Ising triangular-lattice fragment of five spins with a mode that stretches two bonds

With Pauli matrices X, Y, Z, and no cut-off on the quanta, whose energy is the unit,
H = h + a†a + gV(a + a†), g = 0.4,
h = X₁ + X₂ + X₃ + X₄ + X₅ − 0.25(Z₁Z₂ + Z₁Z₃ + Z₂Z₃ + Z₂Z₄ + Z₂Z₅ + Z₃Z₄ + Z₄Z₅),
V = Z₁Z₃ + Z₂Z₅.
Enclose the lowest energy E.

Bounds are rounded outwards (lower ones down, upper ones up). Gaps come from the printed numbers.

h has the lowest level −5.1312. With |A|² = A†A, dropping |a + gV|² leaves h − 0.16V² ≥ −5.475, where
V² = 2 + 2Z₁Z₂Z₃Z₅.
The bound ignores the commutators
C = [h, V] = −2i(Y₁Z₃ + Z₁Y₃ + Y₂Z₅ + Z₂Y₅),
D = [V, C] = −4(X₁ + X₂ + X₃ + X₅),
C†C = 16 + 8(X₁X₃ + X₂X₅) + 8(Y₁Y₂Z₃Z₅ + Y₁Z₂Z₃Y₅ + Z₁Y₂Y₃Z₅ + Z₁Z₂Y₃Y₅).

Eigenstates have ⟨[H, Va]⟩ = ⟨(C − V)a − gV²⟩ = 0. Adding cg times this and its adjoint turns the square into |a + g(1 − c)V − gcC|², and leaves h − g²[(1 + c²)V² − c(1 − c)D + c²C†C]. Its lowest level, a lower bound on E for any c, is at least −5.371 at c = 0.05, −5.305 at 0.1, −5.276 at 0.15, −5.286 at 0.2 and −5.336 at 0.25 (near the best of eleven values tried, 20 ms in all). For c = 0.15 the operator is
h − 0.1636V² + 0.0204D − 0.0036C†C = −0.3848 + 0.9184(X₁ + X₂ + X₃ + X₅) + X₄ − 0.25(Z₁Z₂ + Z₁Z₃ + Z₂Z₃ + Z₂Z₄ + Z₂Z₅ + Z₃Z₄ + Z₄Z₅) − 0.0288(X₁X₃ + X₂X₅) − 0.0288(Y₁Y₂Z₃Z₅ + Y₁Z₂Z₃Y₅ + Z₁Y₂Y₃Z₅ + Z₁Z₂Y₃Y₅) − 0.3272Z₁Z₂Z₃Z₅.

The adiabatic bound works with the coordinate q = (a + a†)/2 instead. The zero-point energy of an oscillator of frequency κ gives a†a ≥ (1 − κ²)q² − (1 − κ)/2, and what is left can be minimized at each q. The lowest level of h + 0.8qV is concave in q, so it lies above its chords, and its slope is at most 1.6 in size. At q = −1, −0.8, …, 1 it is at least −5.683, −5.529, −5.395, −5.283, −5.195, −5.132, −5.094, −5.084, −5.099, −5.141, −5.208. With κ = 0.65 the worst piece is −5.059 + 0.56q + 0.5775q² − 0.175, at q ≈ −0.485, so E ≥ −5.370. A finer and wider grid gives −5.362 at κ = 0.7, and a coherent state at q = −0.2 gives E ≤ −5.154.

Ritz gives −5.210 with 1 quantum, −5.2206 with 2 and −5.2219778 with 4. From below, E ≥ x if every 32×32 pivot Fₙ = h + n − x − (n + 1)g²VFₙ₊₁⁻¹V is positive, where a completed square shows Fₙ ≥ n/2 for large n. With that and Ritz at 15 quanta, E is in [−5.2219878, −5.2219877] (70 ms). Relative to the shift from h's level (≈ 0.0908) the gaps are 279% (square), 59% (commutator) and 154% (adiabatic).

uncertified means | h | V² | D | C†C
lowest level at c = 0 | −5.12 | 2.23 | 15.35 | 28.81
at c = 0.15 | −5.12 | 2.21 | 15.26 | 29.41
Ritz state, with ⟨a†a⟩ ≈ 0.051 | −5.07 | 2.17 | 15.05 | 31.04

As g varies, with the lower bounds on the left:
g | square | commutator (c) | adiabatic (κ) | E | coherent state
0.1 | −5.152 | −5.140 (0.15) | −5.169 (0.96) | [−5.137, −5.136] | −5.132
0.2 | −5.215 | −5.166 (0.15) | −5.218 (0.9) | [−5.152, −5.151] | −5.135
0.3 | −5.322 | −5.210 (0.15) | −5.281 (0.8) | [−5.180, −5.179] | −5.142
0.4 | −5.475 | −5.276 (0.15) | −5.362 (0.7) | [−5.222, −5.221] | −5.154
0.6 | −5.943 | −5.497 (0.15) | −5.617 (0.4) | [−5.385, −5.384] | −5.243
0.8 | −6.668 | −5.962 (0.15) | −6.195 (0.15) | [−5.834, −5.833] | −5.731